The 3dσ level of CaH²⁰⁺ at R = 0.2 bohr

An electron in ℝ³ has H = −½Δ − 20/r_A − 1/r_B in atomic units, with A and B fixed 0.2 apart. In ξ = (r_A+r_B)/0.2 and η = (r_B−r_A)/0.2, 3dσ has axial angular momentum m = 0, no node in ξ and 2 nodes in η. We enclose the 3dσ eigenvalue E.

Bounds are rounded outwards (lower ones down, upper ones up). Gaps and percentages come from the printed numbers, unless stated otherwise.

At R = 0 the level is the 3d state of charge 21, at −49/2. 1sσ, 2pσ and 3dσ never cross, so at large R they end at −200 (n = 1 on A), −50 (n = 2 on A) and −200/9 (n = 3 on A), 3dσ with parabolic numbers n₁ = 0, n₂ = 2. The united-atom series −49/2 − (56/9)R² estimates −24.749, without proof.

With E = −50p², 2r_Ar_B(H−E) splits into
X = −∂(ξ²−1)∂ + p²(ξ²−1) − 4.2ξ on ξ > 1 and Y = −∂(1−η²)∂ + p²(1−η²) − 3.8η on |η| < 1.
Let α be X's lowest eigenvalue, and β Y's third. Both grow with p, and they cancel at the p of 3dσ. So any p and λ with α ≥ λ ≥ −β prove E ≥ −50p², and the reverse inequalities prove the reverse.

For a lower bound take p = 0.705 and λ = −6.58, and put ν = 4.2/2p = 140/47 and x = 1.41(ξ−1). Expand in Laguerre functions, f = e^(−x/2) Σ cₖLₖ(x). X is the diagonal 2.82(k+1/2) − ν(ν−1) − 4.2, plus D†D with D = x d/dx + x/2 − 93/47. D†D is a sum of squares that link neighbouring k. Dropping the squares that reach k ≥ 3 can only lower X + 6.58. It leaves a diagonal tail ≥ 6.35 and this form, exact in the proof and rounded here:
−2.104c₀² + 0.7159c₁² + 3.536c₂² + (1.979c₀ + c₁)² + (0.9787c₁ + 2c₂)².
Gaussian elimination, here and below on the exact form, gives the pivots 1.81 (c₀), 0.512 (c₁), 0.0550 (c₂). Each negative one counts an eigenvalue under λ, and with no negative pivot, α ≥ −6.58.

On series Σ (2l+1)uₗPₗ(η) of Legendre polynomials, Y − 6.58 has the form Σ [(2l+1)(l²+l−10.38)uₗ² + 3.8(l+1)(uₗ−uₗ₊₁)² + 0.497025(l+1)(l+2)(uₗ−uₗ₊₂)²/(2l+3)]. Dropping the squares that reach l ≥ 6 leaves a tail ≥ 31.62 and this symmetric 6×6 band matrix:
l | diagonal | to l+1 | to l+2 | pivot
0 | −6.249 | −3.8 | −0.3314 | −6.25
1 | −13.14 | −7.6 | −0.5964 | −10.8
2 | −1.717 | −11.4 | −0.8520 | 3.35
3 | 39.64 | −15.2 | −1.105 | 3.65
4 | 121.6 | −19 | – | 32.6
5 | 235.9 | – | – | 217
With 2 negative pivots, β ≥ 6.58 and E ≥ −50(0.705)² ≥ −24.86.

For an upper bound keep every square, but set the coefficients with k ≥ 3 or l ≥ 6 to zero, which can only raise α and β. At p = 0.702, λ = −6.6 and ν = 350/117, X + 6.6 gives
−2.153c₀² + 0.6547c₁² + 3.463c₂² + (1.991c₀ + c₁)² + (0.9915c₁ + 2c₂)² + (−0.008547c₂)²,
which is about −0.23 at (c₀, c₁, c₂) = (3, −3, 1), so α < −6.6. Y − 6.6 gives Σ [(2l+1)(l²+l−10.4)uₗ² + 3.8(l+1)(uₗ−uₗ₊₁)² + 0.492804(l+1)(l+2)(uₗ−uₗ₊₂)²/(2l+3)]:
l | diagonal | to l+1 | to l+2 | pivot
0 | −6.271 | −3.8 | −0.3285 | −6.27
1 | −13.21 | −7.6 | −0.5914 | −10.9
2 | −1.827 | −11.4 | −0.8448 | 3.21
3 | 39.49 | −15.2 | −1.095 | 1.87
4 | 122.8 | −19 | – | −52.8
5 | 260.1 | – | – | 276
With 3 negative pivots, β < 6.6 and E < −24.64.

Keeping N Laguerre and L Legendre terms, and tuning p, gives these bounds on E. The spreads are the distances between the two bounds on α, and on β, at the true p.
N | L | α spread | β spread | lower | upper | gap/(−E) | time
0 | 0 | – | – | −96.4 | none | – | 6 ms
2 | 4 | 0.4 | 0.4 | −26.9 | −23.7 | 13% | 9 ms
3 | 6 | 1×10⁻⁵ | 0.0004 | −24.8039 | −24.8022 | 0.0069% | 8 ms
3 | 8 | 1×10⁻⁵ | 3×10⁻⁸ | −24.802279 | −24.802241 | 0.00015% | 7 ms
4 | 8 | 4×10⁻⁷ | 3×10⁻⁸ | −24.8022636 | −24.8022620 | 6.5×10⁻⁶% | 9 ms
The first row, with no squares, solves 2p + 2.1/p − 4.41/p² = 2. With long cuts but one whole group of squares omitted, the bound is −66.4 without 3.8(1−η) (168% too low), −33.1 without D†D (33% too low) and −25.68 without p²(1−η²) (3.5% too low). The estimate −24.749 was 0.21% too high.

Uncertified, the eigenfunctions of X and Y for 3dσ have ⟨ξ⟩ = 3.439, ⟨ξ²⟩ = 14.17, ⟨η⟩ = −0.198 and ⟨η²⟩ = 0.556. So ⟨1/r_A⟩ = 10(3.439 − 0.198)/(14.17 − 0.556) = 2.38, ⟨1/r_B⟩ = 10(3.439 + 0.198)/(14.17 − 0.556) = 2.67. Their unrounded values give ⟨−½Δ⟩ = 25.5 and, by the virial theorem, dE/dR = −3.3.

Changing B's charge at R = 0.2, cuts that reach a gap of 0.01% before rounding give:
Z_B | p | N | L | E
0 | 0.67 | 3 | 6 | [−22.224, −22.222]
0.25 | 0.68 | 3 | 6 | [−22.852, −22.850]
0.5 | 0.69 | 3 | 6 | [−23.492, −23.489]
0.75 | 0.69 | 3 | 6 | [−24.142, −24.140]
1 | 0.70 | 3 | 6 | [−24.804, −24.802]
1.25 | 0.71 | 3 | 6 | [−25.478, −25.475]
1.5 | 0.72 | 3 | 6 | [−26.163, −26.160]